Closed-form bounds for a C₁₂H₁₂ hydrocarbon with one hexagon in the Hubbard model

The molecule is C₁₂H₁₂, with the SMILES C=CC=C1C=CC(=C)C=C1C=C. Its 12 carbons, numbered in that order, have one π orbital each, and the 12 bonds are 1–2–…–8, 9–10–11–12, 4–10 and 7–9. The Hamiltonian is H = −t Σ hᵢⱼ + U Σ nᵢ↑nᵢ↓, where hᵢⱼ = Σσ (c†ᵢσ cⱼσ + h.c.) hops along a bond. Here t = 1 and U = 3, so energies are in units of t.

We bracket E₀, the lowest energy of this finite lattice model with 12 π electrons, from the bond graph and its spectrum. Working figures are rounded, while bounds come from interval arithmetic.

Bounds are rounded outwards (lower ones down, upper ones up), and working figures to the nearest. Gaps and percentages come from the printed bounds, and a percentage after “at least” is rounded down.

The graph is bipartite, with the six atoms 1, 3, 5, 7, 10 and 12 on one sublattice and six on the other, so by Lieb's theorem the ground state has spin 0. Its adjacency matrix A has no zero eigenvalues, and the eigenvalues are ±x, where y = x² solves y⁶ − 12y⁵ + 51y⁴ − 96y³ + 79y² − 23y + 1 = 0. So x = 2.2945, 1.6725, 1.4728, 1.1088, 0.6978 and 0.2287. Dropping the repulsion gives E₀ ≥ −2Σx ≥ −14.951.

At half filling the repulsion equals 1.5Σ(nᵢ − 1)². Give each atom all of its repulsion and half of each hop. Its d neighbours act as one orbital with hopping √d/2, so that star's lowest energy is 0.75 − √(0.5625 + d). With three of degree 1, six of degree 2 and three of degree 3, E₀ ≥ −3×0.5000 − 6×0.8508 − 3×1.1375 = −10.0173.

Langer and Mattis's bound splits H − 9 by spin, into two copies of Tσ + 0.75Σsᵢ(nᵢσ − ½), where Tσ is one spin's hopping and sᵢ = 2nᵢ,−σ − 1 = ±1 is conserved. With s the diagonal matrix of those signs, each is at least −½tr√(A² + 0.5625 − 0.75(As + sA)). Changing sign on one sublattice reverses only the last term, so by concavity it can be dropped:
E₀ ≥ 9 − tr√(A² + 0.5625) ≈ 9 − 2(2.4140 + 1.8330 + 1.6528 + 1.3386 + 1.0244 + 0.7841) = −9.0938, and the certified bound is E₀ ≥ −9.094.

For upper bounds, let the two spins fill the negative levels of −A with opposite staggered potentials ±Δ. At Δ = 1, with ω = √(x² + Δ²), each eigenvalue ±x contributes −x²/ω to the hopping energy and Δ/ω to the total staggered moment.

x | eigenvalues | ω | x²/ω | Δ/ω
2.2945 | 2 | 2.503 | 2.103 | 0.400
1.6725 | 2 | 1.949 | 1.435 | 0.513
1.4728 | 2 | 1.780 | 1.219 | 0.562
1.1088 | 2 | 1.493 | 0.823 | 0.670
0.6978 | 2 | 1.219 | 0.399 | 0.820
0.2287 | 2 | 1.026 | 0.051 | 0.975

The hopping energy is −12.060, and the moment per atom is m = 0.6567. Each atom's double occupancy is (1 − mᵢ²)/4, and uneven moments only lower the total, so this spin-density wave's repulsion is at most 9(1 − m²) ≈ 5.119, and E₀ ≤ −6.941. A self-consistent unrestricted determinant reaches −7.022, with |n↑ − n↓| = 0.82 (8), 0.78 (1), 0.77 (12), 0.65 (3), 0.64 (9), 0.62 (11), 0.61 (6), 0.60 (2, 5), 0.50 (4, 10) and 0.48 (7) on the atoms in brackets.

The free determinant Φ can also be mixed with Σ(nᵢ↑ − ½)(nᵢ↓ − ½)Φ. Φ's bond orders pᵢⱼ = (sign A)ᵢⱼ are 0.837 (1–2), 0.530 (2–3), 0.661 (3–4), 0.491 (4–5), 0.440 (4–10), 0.797 (5–6), 0.458 (6–7), 0.733 (7–8), 0.480 (7–9), 0.725 (9–10), 0.424 (10–11) and 0.899 (11–12). Before rounding, they have Σp⁴ = 2.6973 over all pairs and Σp³ = 3.5189 over bonds. By Wick's theorem the new state has norm² v = (12 + 2×2.6973)/16 = 1.0872, and lies (14.9502 + 2×3.5189)/(4v) = 5.0561 above Φ. This two-state mixture has about −5.9502 + 2.52805 − √(2.52805² + 9v), and gives E₀ ≤ −7.444.

A product of singlets puts the six-electron ground state on the hexagon {4, 5, 6, 7, 9, 10} (at most −4.4333) and the two-electron one on 2–3 and 11–12 (1.5 − √6.25 = −1.0000 each), and leaves one electron on each of atoms 1 and 8. The other four bonds average to zero, so E₀ ≤ −6.433.

With the two-state mixture, −9.094 ≤ E₀ ≤ −7.444, a gap of 22% of that state's binding energy from separate atoms. A Lanczos vector over 853,776 determinants reaches −8.212, so at least 46% of that gap is on the upper side. Redoing the closed-form constructions at other U, with Δ retuned (to 0, the free determinant, for U ≤ 1), gives:

U | E₀ ≥ | ≤ spin-density wave | ≤ two-state mixture | ≤ product of singlets | gap to the best of these
0.5 | −13.578 | −13.450 | −13.503 | −10.806 | 0.56%
1 | −12.420 | −11.950 | −12.156 | −9.724 | 2.2%
2 | −10.548 | −9.077 | −9.699 | −7.881 | 8.8%
4 | −7.941 | −5.511 | −5.299 | −5.325 | 44%
8 | −5.106 | −2.932 | 2.862 | −2.992 | 71%
16 | −2.855 | −1.491 | 18.705 | −1.552 | 84%